A particle in a polyiamond of 44 triangles

·· ·· ·· ▲A ▼B ▲C ▼D ▲E ▼F ·· ··
·· ▼G ▲H ▼I ▲J ▼K ▲L ▼M ·· ·· ··
·· ▲N ▼O ▲P ▼Q ▲R ▼S ▲T ▼U ·· ··
·· ·· ▲V ▼W ▲X ▼Y ▲Z ▼a ▲b ▼c ▲d
·· ▲e ▼f ▲g ▼h ▲i ▼j ·· ▼k ▲l ▼m
▲n ▼o ·· ▼p ▲q ·· ·· ·· ·· ▼r ··

These equilateral triangles of side 1 are joined along their common edges. Bound the lowest eigenvalue λ₁ of the continuum −∇² with hard walls. Which corners limit the accuracy?

Bounds are rounded outwards (lower ones down, upper ones up), and the tabulated levels μ are rounded down. Gaps come from the printed bounds.

The area is 11√3, so Faber–Krahn gives λ₁ ≥ 0.9535. Along the three lattice directions, chord lengths ℓ are at most (6, 6, 4) in K, L and S; (6, 5, 4) in W, X and Y; (6, 4, 4) in J, P, Q and R. Each chord costs at least π²/ℓ², |∇ψ|² is 2/3 of the three squared derivatives' sum, and no triangle, listed or not, has a smaller Σ1/ℓ² than the first, so λ₁ ≥ (2π²/3)(1/36 + 1/36 + 1/16) ≥ 0.7767.

Crouzeix–Raviart functions are linear on each triangle and match only at edge midpoints. Their lowest level μ obeys μu = 16u − 4s, where s sums u over the other edges of an edge's two triangles. By Collatz–Wielandt, the largest s/u for any positive u on the 52 inner edges bounds μ from below:

edge | u | s | s/u ≤
AB | 18 | 36 + 27 = 63 | 3.500
AI | 36 | 18 + 47 + 67 = 132 | 3.667
BC | 27 | 18 + 26 + 53 = 97 | 3.593
CD | 26 | 27 + 53 + 15 = 95 | 3.654
CK | 53 | 27 + 26 + 75 + 67 = 195 | 3.680
DE | 15 | 26 + 10 + 19 = 55 | 3.667
EF | 10 | 15 + 19 = 34 | 3.400
EM | 19 | 15 + 10 + 44 = 69 | 3.632
GH | 25 | 47 + 45 = 92 | 3.680
HI | 47 | 36 + 25 + 45 + 67 = 173 | 3.681
HO | 45 | 25 + 47 + 30 + 64 = 166 | 3.689
IJ | 67 | 36 + 47 + 75 + 89 = 247 | 3.687
JK | 75 | 53 + 67 + 89 + 67 = 276 | 3.680
JQ | 89 | 67 + 75 + 88 + 98 = 328 | 3.686
KL | 67 | 53 + 75 + 44 + 73 = 245 | 3.657
LM | 44 | 19 + 67 + 73 = 159 | 3.614
LS | 73 | 67 + 44 + 90 + 68 = 269 | 3.685
NO | 30 | 45 + 64 = 109 | 3.634
OP | 64 | 45 + 30 + 88 + 73 = 236 | 3.688
PQ | 88 | 89 + 64 + 73 + 98 = 324 | 3.682
PW | 73 | 64 + 88 + 46 + 71 = 269 | 3.685
QR | 98 | 89 + 88 + 90 + 93 = 360 | 3.674
RS | 90 | 73 + 98 + 93 + 68 = 332 | 3.689
RY | 93 | 98 + 90 + 81 + 74 = 343 | 3.689
ST | 68 | 73 + 90 + 34 + 54 = 251 | 3.692
TU | 34 | 68 + 54 = 122 | 3.589
Ta | 54 | 68 + 34 + 57 + 40 = 199 | 3.686
VW | 46 | 73 + 25 + 71 = 169 | 3.674
Vf | 25 | 46 + 16 + 28 = 90 | 3.600
WX | 71 | 73 + 46 + 81 + 61 = 261 | 3.677
XY | 81 | 93 + 71 + 61 + 74 = 299 | 3.692
Xh | 61 | 71 + 81 + 39 + 33 = 224 | 3.673
YZ | 74 | 93 + 81 + 57 + 42 = 273 | 3.690
Za | 57 | 54 + 74 + 42 + 40 = 210 | 3.685
Zj | 42 | 74 + 57 + 21 = 152 | 3.620
ab | 40 | 54 + 57 + 18 + 18 = 147 | 3.675
bc | 18 | 40 + 18 + 6 = 64 | 3.556
bk | 18 | 40 + 18 + 7 = 65 | 3.612
cd | 6 | 18 + 3 = 21 | 3.500
dm | 3 | 6 + 4 = 10 | 3.334
ef | 16 | 25 + 5 + 28 = 58 | 3.625
eo | 5 | 16 + 2 = 18 | 3.600
fg | 28 | 25 + 16 + 39 + 20 = 100 | 3.572
gh | 39 | 61 + 28 + 20 + 33 = 142 | 3.642
gp | 20 | 28 + 39 + 6 = 73 | 3.650
hi | 33 | 61 + 39 + 21 = 121 | 3.667
ij | 21 | 42 + 33 = 75 | 3.572
kl | 7 | 18 + 4 + 3 = 25 | 3.572
lm | 4 | 3 + 7 + 3 = 13 | 3.250
lr | 3 | 7 + 4 = 11 | 3.667
no | 2 | 5 | 2.500
pq | 6 | 20 | 3.334

So μ ≥ 16 − 4×299/81 = 100/81, from XY. Liu's bound 1/λ₁ ≤ 1/μ + (0.1893h)² allows for what such functions miss on triangles of side h. With h = 1 it gives λ₁ ≥ 1.182. From above, take a continuous piecewise linear ψ with these values on the lattice with h = 1/2, where dots lie on the wall:

                 ·   ·   ·   ·   ·   ·   ·
               ·   4   6   5   3   1   ·
     ·   ·   ·   7  11  11   8   4   ·
       ·   3   8  14  16  13   7   ·
         ·   7  14  18  18  12   ·   ·   ·
       ·   3  10  17  20  17  10   3   ·
     ·   ·   ·  12  18  19  14   7   ·   ·   ·
           ·   7  14  16  14   8   3   1   0   ·
         ·   4   9  11  11   7   ·   1   1   0   ·
       ·   2   4   6   6   5   ·   ·   0   0   ·
     ·   0   ·   2   ·   ·   ·       ·   0   ·
   ·   0   ·   ·   0   ·               ·   ·
 ·   ·   ·       ·   ·   ·               ·

With Σψ² = 5790 and Σψψ′ = 15567 over neighbouring pairs, λ₁ ≤ 32(17370 − 15567)/(17370 + 15567) ≤ 1.752. On finer meshes, the same two methods give:

h | edges | μ | lower | upper | gap/upper | time
1/2 | 236 | 1.4677 | 1.448 | 1.741 | 17% | 20 ms
1/4 | 1000 | 1.5374 | 1.532 | 1.645 | 6.9% | 30 ms
1/8 | 4112 | 1.566 | 1.564 | 1.610 | 2.9% | 90 ms
1/16 | 16672 | 1.578 | 1.577 | 1.597 | 1.3% | 1.2 s (also bounding λ₂ to λ₅)

The finest mesh also proves λ₂ ≥ ρ = 3.19. For a normalized trial state u of energy Λ < ρ and a field σ with div σ = −Λu, let η² = ∫|σ − ∇u|². Lehmann–Goerisch gives 1/λ₁ ≤ 1/Λ + ρη²/(Λ²(ρ − Λ)).

degree | triangles | η² | lower | upper Λ | gap/upper | time
2 | 176 | 0.0353 | 1.543 | 1.612 | 4.3% | 20 ms
4 | 176 | 0.0092 | 1.574 | 1.593 | 1.2% | 40 ms
2 | 352, graded | 0.0046 | 1.5819 | 1.5911 | 0.58% | 30 ms
4 | 528, graded | 4.3×10⁻⁵ | 1.587009 | 1.587095 | 0.0054% | 0.1 s

At a corner of angle θ, ψ grows as r to the power 180°/θ. With degree 4 and no grading, the small triangles that touch singular corners hold these shares of η²:

corner shared by | angle | exponent | share
NOPVW | 300° | 3/5 | 33.1%
LMSTU | 300° | 3/5 | 32.8%
Zabjk | 300° | 3/5 | 12.7%
TUabc | 300° | 3/5 | 8.9%
ghipq | 300° | 3/5 | 6.0%
AGHI | 240° | 3/4 | 2.3%
efgop | 300° | 3/5 | 2.3%
GHNO | 240° | 3/4 | 1.5%
the other six together | – | – | 0.1%

The rest of the mesh holds 0.3%.